Quantum Max Cut on a graph with 13 vertices and 24 edges

On 13 qubits, hᵢⱼ = (1 − SWAPᵢⱼ)/2 projects on a singlet. Bound the top eigenvalue λ of Σ hᵢⱼ over the 24 edges 1–2, 1–7, 1–11, 2–3, 2–7, 3–4, 3–12, 4–5, 4–6, 4–10, 4–12, 5–6, 5–13, 6–7, 7–8, 7–12, 8–9, 8–12, 9–10, 9–11, 10–11, 11–12, 11–13, 12–13.

Bounds are rounded outwards (lower ones down, upper ones up). Percentages come from the printed bounds, and the share of λ that the matching achieves is rounded down.

Any state's score bounds λ from below. A maximum cut, {1,3,6,9,10,12,13} | {2,4,5,7,8,11}, misses 2–7, 3–12, 4–5, 7–8, 9–10, 12–13, and scores 18/2 as a product state. Singlets on the matching 1–11, 3–12, 4–10, 5–13, 6–7, 8–9 leave 1/4 on the other edges, and score 6 + 18/4 = 10.5.

From above, a star of d edges has Σh ≤ (d+1)/2, so the positive parts of 2⟨h⟩ − 1 form a fractional matching. Its dual, yᵢ + yⱼ ≥ 1 with y = 1/2 on every vertex, gives λ ≤ (24 + 6.5)/2 = 15.25.

Squares of Hermitian operators are nonnegative, and expand by h² = h and {hᵢⱼ, hᵢₖ} = (hᵢⱼ + hᵢₖ − hⱼₖ)/2. Images are under the 3 symmetries generated by (1 6 10)(2 5 9)(3 13 8)(4 11 7).
  (2 − (h₁,₂ + h₁,₇ + h₁,₁₁))² = 4 − 2(h₁,₂ + h₁,₇ + h₁,₁₁) − 0.5(h₂,₇ + h₂,₁₁ + h₇,₁₁), weight 47, 3 images
  (5 − 3(h₁,₂ + h₂,₃) − 2h₂,₇)² = 25 − 13.5(h₁,₂ + h₂,₃) − 10h₂,₇ − 4.5h₁,₃ − 3(h₁,₇ + h₃,₇), weight 10, 3 images
  (4 − 3h₂,₃ − h₃,₄ − 2h₃,₁₂)² = 16 − 10.5h₂,₃ − 4.5h₃,₄ − 8h₃,₁₂ − 1.5h₂,₄ − 3h₂,₁₂ − h₄,₁₂, weight 16, 3 images
  (7 − 2(h₁,₇ + h₂,₇ + h₇,₁₂) − 4h₆,₇ − h₇,₈)² = 49 − 15(h₁,₇ + h₂,₇ + h₇,₁₂) − 26h₆,₇ − 8h₇,₈ − 2(h₁,₂ + h₁,₁₂ + h₂,₁₂ + h₆,₈) − 4(h₁,₆ + h₂,₆ + h₆,₁₂) − (h₁,₈ + h₂,₈ + h₈,₁₂), weight 8, 3 images
  (3 − 2(h₁,₂ + h₁,₇ + h₂,₇))² = 9 − 6(h₁,₂ + h₁,₇ + h₂,₇), weight 10, 3 images
  (3 − 2(h₃,₄ + h₃,₁₂ + h₄,₁₂))² = 9 − 6(h₃,₄ + h₃,₁₂ + h₄,₁₂), weight 28, 3 images
The weighted sum is ≥ 0, with constant 3×47×4 + 3×10×25 + 3×16×16 + 3×8×49 + 3×10×9 + 3×28×9 = 4284. Dropping non-edges, each coefficient of −h should reach 304:
  1–2, 5–6, 9–10: 47×2 + 10×13.5 + 8×2 + 10×6 = 305
  1–7, 4–6, 10–11: 47×2 + 10×3 + 8×15 + 10×6 = 304
  1–11, 4–10, 6–7: 47×2 + 8×26 = 302, short by 2 each
  2–3, 5–13, 8–9: 10×13.5 + 16×10.5 = 303, short by 1 each
  2–7, 4–5, 9–11: 47×0.5 + 10×10 + 8×15 + 10×6 = 303.5, short by 0.5 each
  3–4, 7–8, 11–13: 16×4.5 + 8×8 + 28×6 = 304
  3–12, 8–12, 12–13: 16×8 + 8×1 + 28×6 = 304
  4–12, 7–12, 11–12: 16×1 + 8×15 + 28×6 = 304
Since h ≤ 1, λ ≤ (4284 + 10.5)/304 < 14.1267.

Diagonalization certifies 12.4138 ≤ λ ≤ 12.4139. Measured from the lower end, the stars are 23% off and these squares 14%. At level k of a hierarchy, a semidefinite program finds the best sum of squares of degree-k polynomials in Paulis or swaps:
  Pauli level 1 (26 moments): λ ≤ 16.6322, 34% off
  swap level 1 (741 moments, 0.4 s): λ ≤ 12.9654, 4.4% off
  Pauli level 2 (741 moments, 1 s): λ ≤ 12.6682, 2.0% off

Uncertified ⟨h⟩ at swap level 1 (in brackets, the top eigenstate), for one edge of each symmetry class: 0.54 (0.37) on 1–2, 0.50 (0.57) on 1–7, 0.70 (0.67) on 1–11, 0.79 (0.92) on 2–3, 0.39 (0.35) on 2–7, 0.45 (0.33) on 3–4, 0.52 (0.35) on 3–12, 0.43 (0.57) on 4–12. The relaxation puts 24.230 on the 78 pairs within {1…13}, where a total spin ≥ 1/2 allows (13 − 1)(13 + 3)/8 = 24. That constraint alone gives 12.9251, closing 7% of the gap.

Total spin 13/2 scores 0. For each lower total spin S, the top eigenvalue, and its bound from swap level 1 with ⟨hS²⟩ = S(S+1)⟨h⟩ imposed:
  S = 11/2, irrep [12,1], dimension 13 − 1 = 12: x/2 ≈ 3.898, where x⁴ − 20x³ + 142x² − 422x + 442 = 0; bound 3.899
  S = 9/2, irrep [11,2], dimension 78 − 13 = 65: 6.724; bound 6.981
  S = 7/2, irrep [10,3], dimension 286 − 78 = 208: 9.220; bound 9.483
  S = 5/2, irrep [9,4], dimension 715 − 286 = 429: 10.508; bound 11.184
  S = 3/2, irrep [8,5], dimension 1287 − 715 = 572: 11.572; bound 12.327
  S = 1/2, irrep [7,6], dimension 1716 − 1287 = 429: 12.414; bound 12.924
Only S = 1/2 has a bound reaching λ.

By the printed squares alone, the matching achieves 10.5/14.1267 ≥ 74.3% of λ.